Eight impenetrable particles of unequal masses

Point particles of masses 1, 1, 6, 6, 6, 6, 6 and 6 keep that order in a hard box of length 1. H = −Σ(1/mᵢ)∂ᵢ², and ψ vanishes at every contact, so this is a billiard in an 8-simplex. Bound its ground energy E, in units of π².

Bounds are rounded outwards (lower ones down, upper ones up). Percentages come from the printed bounds.

Equal masses m are free fermions with E = 204/m, and adding mass lowers E, so 34 ≤ E ≤ 204.

Let s₀, …, s₈ be the gaps. Their product φ is positive, and its local energy Hφ/φ, whose minimum is a lower bound (Barta), is 2/(s₀s₁) + 2/(s₁s₂) + 1/(3s₂s₃) + 1/(3s₃s₄) + 1/(3s₄s₅) + 1/(3s₅s₆) + 1/(3s₆s₇) + 1/(3s₇s₈). Apply AM–GM with the weights (8, 7, 3, 4, 3, 3, 3, 5)/36. The resulting monomial is least at s = (8, 15, 10, 7, 7, 6, 6, 8, 5)/72, so π²E ≥ 8×36³/(5⁵·6¹²·7²¹·8²⁴·10¹⁰·15¹⁵·18¹²·24⁴·30⁵)^(1/36), or E ≥ 38.14.

Dropping the kinetic energy of every (k + 1)-th particle turns it into a wall that may stand anywhere. A block between walls costs e/length², and by Hölder the blocks together cost at least (Σ∛e)³. Unequal blocks are triangles and tetrahedra, certified by finite elements. Their e and all cube roots are rounded down.

k | frozen particles | blocks' masses and e | cost
1 | 1, 3, 5, 7 | (1) 1; (6) 1/6; (6) 1/6; (6) 1/6 | (1 + 0.550 + 0.550 + 0.550)³ ≥ 18.60
1 | 2, 4, 6, 8 | (1) 1; (6) 1/6; (6) 1/6; (6) 1/6 | (1 + 0.550 + 0.550 + 0.550)³ ≥ 18.60
2 | 1, 4, 7 | (1, 6) 2.475; (6, 6) 5/6; (6) 1/6 | (1.352 + 0.941 + 0.550)³ ≥ 22.97
2 | 2, 5, 8 | (1) 1; (6, 6) 5/6; (6, 6) 5/6 | (1 + 0.941 + 0.941)³ ≥ 23.93
2 | 3, 6 | (1, 1) 5; (6, 6) 5/6; (6, 6) 5/6 | (1.709 + 0.941 + 0.941)³ ≥ 46.30
3 | 1, 5 | (1, 6, 6) 5.220; (6, 6, 6) 7/3 | (1.734 + 1.326)³ ≥ 28.65
3 | 2, 6 | (1) 1; (6, 6, 6) 7/3; (6, 6) 5/6 | (1 + 1.326 + 0.941)³ ≥ 34.86
3 | 3, 7 | (1, 1) 5; (6, 6, 6) 7/3; (6) 1/6 | (1.709 + 1.326 + 0.550)³ ≥ 46.07
3 | 4, 8 | (1, 1, 6) 8.718; (6, 6, 6) 7/3 | (2.058 + 1.326)³ ≥ 38.75

Each particle moves in k of its k + 1 rows, so E ≥ 18.60 + 18.60 ≥ 37.20, E ≥ (22.97 + 23.93 + 46.30)/2 ≥ 46.60 and E ≥ (28.65 + 34.86 + 46.07 + 38.75)/3 ≥ 49.44. From above, try Πsᵃ, with a power a for each gap.

gap | adjacent Σ1/m | a | Σ(1/m)/(2a − 1) | mean s
s₀ | 1 | 7/4 | 2/5 | 4.5/35 = 0.129
s₁ | 1 + 1 = 2 | 9/4 | 4/7 | 5.5/35 = 0.157
s₂ | 1 + 1/6 = 7/6 | 7/4 | 7/15 | 4.5/35 = 0.129
s₃ | 1/6 + 1/6 = 1/3 | 5/4 | 2/9 | 3.5/35 = 0.100
s₄ | 1/6 + 1/6 = 1/3 | 5/4 | 2/9 | 3.5/35 = 0.100
s₅ | 1/6 + 1/6 = 1/3 | 5/4 | 2/9 | 3.5/35 = 0.100
s₆ | 1/6 + 1/6 = 1/3 | 5/4 | 2/9 | 3.5/35 = 0.100
s₇ | 1/6 + 1/6 = 1/3 | 5/4 | 2/9 | 3.5/35 = 0.100
s₈ | 1/6 | 1 | 1/6 | 3/35 = 0.086

With Σ(2a + 1) = 35 and the fourth column's sum, Dirichlet's integral gives π²E ≤ 34×33×(1711/630)/4. A polynomial factor improves on it:

degree | terms | E ≤ | excess over 49.44 | time
0 | 1 | 77.19 | 56% | 7 ms
1 | 9 | 74.76 | 51% | 7 ms
2 | 45 | 69.65 | 41% | 10 ms
3 | 165 | 67.30 | 36% | 50 ms

So 49.44 ≤ E ≤ 67.30, where the lower bound is that of k = 3. The last trial state has the mean gaps (0.137, 0.174, 0.143, 0.095, 0.094, 0.094, 0.093, 0.094, 0.076).